Zero-point energy of ¹¹B²⁰⁸Pb from local energies

The ⁴Σ⁻ state of ¹¹B²⁰⁸Pb, not rotating and with electron spin ignored, is modelled in cm⁻¹ on the whole line by

H = −2.725 d²/dx² + V, V = 23370y² − 1000y³ + 500y⁴, y = 1 − e⁻ˣ < 1.

Here x = 1.3(r − 2.261) for a bond length r in Å, and the reduced mass 10.456 u gives the kinetic coefficient K = 2.725. V was fitted to CCSD(T)/def2-TZVPP energies from 1.99 to 2.75 Å (rms error 1 cm⁻¹ about its unrounded minimum) and made to keep a single well outside that range; the rounded numbers define H.

Enclose the lowest eigenvalue E₀, and test the spectroscopic formulas for ¹¹B²⁰⁸Pb against it. All claims are about this model, not about experiment.

Bounds, including any figure marked "at least", are rounded outwards (lower ones down, upper ones up). Slacks and percentages come from the printed numbers.

Expanding, V = 23370(x² − 1.043x³ + 0.6689x⁴ + …). Perturbation theory then gives levels Y₀₀ + ωₑ(v + ½) − ωₑxₑ(v + ½)², with ωₑ = 2√(2.725·23370) = 504.710808, ωₑxₑ = 2.821807 and Dunham's constant Y₀₀ = 0.035347.

A Morse curve D(y − η)² has levels (2v + 1)√(KD)(1 − η) − K(v + ½)². With D = 22870 and η = 0, V minus that curve is about 500y² − 1000y³ + 500y⁴, which is at least 0 (lowest at y = 0.000). So

E₀ ≥ √(2.725·22870) − 2.725/4 ≥ 248.95.

For A = d/dx + W(y), H = K A†A + U with U = V − KW² + K(1 − y)dW/dy, so E₀ ≥ min U. A linear W repeats the Morse comparison. A term wy² in W would cancel the −1000y³ at w ≈ −1.98, and keeps U bounded below for |w| < √(500/2.725) = 13.5. Take

W = −0.52138 + 92.628y − 1.98y²,
U ≈ 251.6705 + 0.002107y − 5.189y² − 0.4513y³ + 489.3y⁴.

U has minima 251.6568 at y = −0.073 and 251.6568 at y = 0.073, so E₀ ≥ 251.656. That removes 99% of the Morse bound's slack. It is still 0.029 under the best upper bound below, 251.6851069. In an uncertified grid solution the discarded K⟨A†A⟩ accounts for under 10⁻⁵ cm⁻¹, and the rest is the mean of U above the bound.

From above, take φ = exp(−92.07x − 92.6e⁻ˣ). Integrating by parts, 185.2⟨yⁿ⁺¹⟩ = (1.06 − n)⟨yⁿ⟩ + n⟨yⁿ⁻¹⟩, so ⟨y⟩ = 0.005724, ⟨y²⟩ = 0.00540142231, ⟨y³⟩ = 3.4394×10⁻⁵ and ⟨y⁴⟩ = 8.7136×10⁻⁵. The kinetic energy is 2.725·92.07/2, and

E₀ ≤ ⟨H⟩ ≈ 125.445375 + 126.231239 − 0.034394 + 0.043568, at most 251.68579.

The local energy Hφ/φ ≈ 251.57 + 15.14y + 3.779y² − 1000y³ + 500y⁴ has variance σ² = 1.0684. Also V ≥ 22870y², which puts E₁ above 742.7. Temple's inequality, E₀ ≥ ⟨H⟩ − σ²/(E₁ − ⟨H⟩), then lowers ⟨H⟩ by 1.0684/(742.7 − 251.68579) ≈ 0.002176, to E₀ ≥ 251.68361.

Now multiply φ by a polynomial F(y). Any positive ψ gives Barta's bound E₀ ≥ min Hψ/ψ, which is the factorization with W = −ψ′/ψ; a linear program chooses F for it. Temple's bound uses the F of lowest energy (Ritz's). Each slack is the distance below 251.6851069, relative to the anharmonic shift |E₀ − ωₑ/2| = 0.670.

degree ≤ | Barta | slack | Temple | slack | Ritz (upper) | time
0 | −229.52 | 71800% | 251.68361 | 0.22% | 251.68579 | 300 ms
2 | none better | – | 251.6838 | 0.20% | 251.68571 | 400 ms
4 | none better | – | 251.6851067 | 3.0×10⁻⁵% | 251.6851070 | 500 ms
6 | none better | – | 251.6851068 | 1.5×10⁻⁵% | 251.6851069 | 1.1 s
8 | none better | – | 251.6851068 | 1.5×10⁻⁵% | 251.6851069 | 2.0 s

As x → ∞ (y → 1) the local energy tends to V(1) − Kp² = 22870 − 2.725·92.07² = −229.5113525 for every F that is positive at y = 1, because φ decays faster than the true state. No Barta bound of this form can pass that value.

No Barta bound in the table passes Temple's for φ alone. For ¹¹B²⁰⁸Pb the best enclosure is 251.6851068 ≤ E₀ ≤ 251.6851069 cm⁻¹. Hence ωₑ/2 = 252.355 is too high by at least 0.66, ωₑ/2 − ωₑxₑ/4 = 251.6500 is too low by at least 0.035 and ωₑ/2 − ωₑxₑ/4 + Y₀₀ = 251.685299 is too high by at least 0.00019.

Gaps and ratios use the printed bounds unless stated. Intermediate decimals and uncertified values are each rounded from full precision. The final lower bound is the table's at degree 6, and the worked certificates are lower rungs.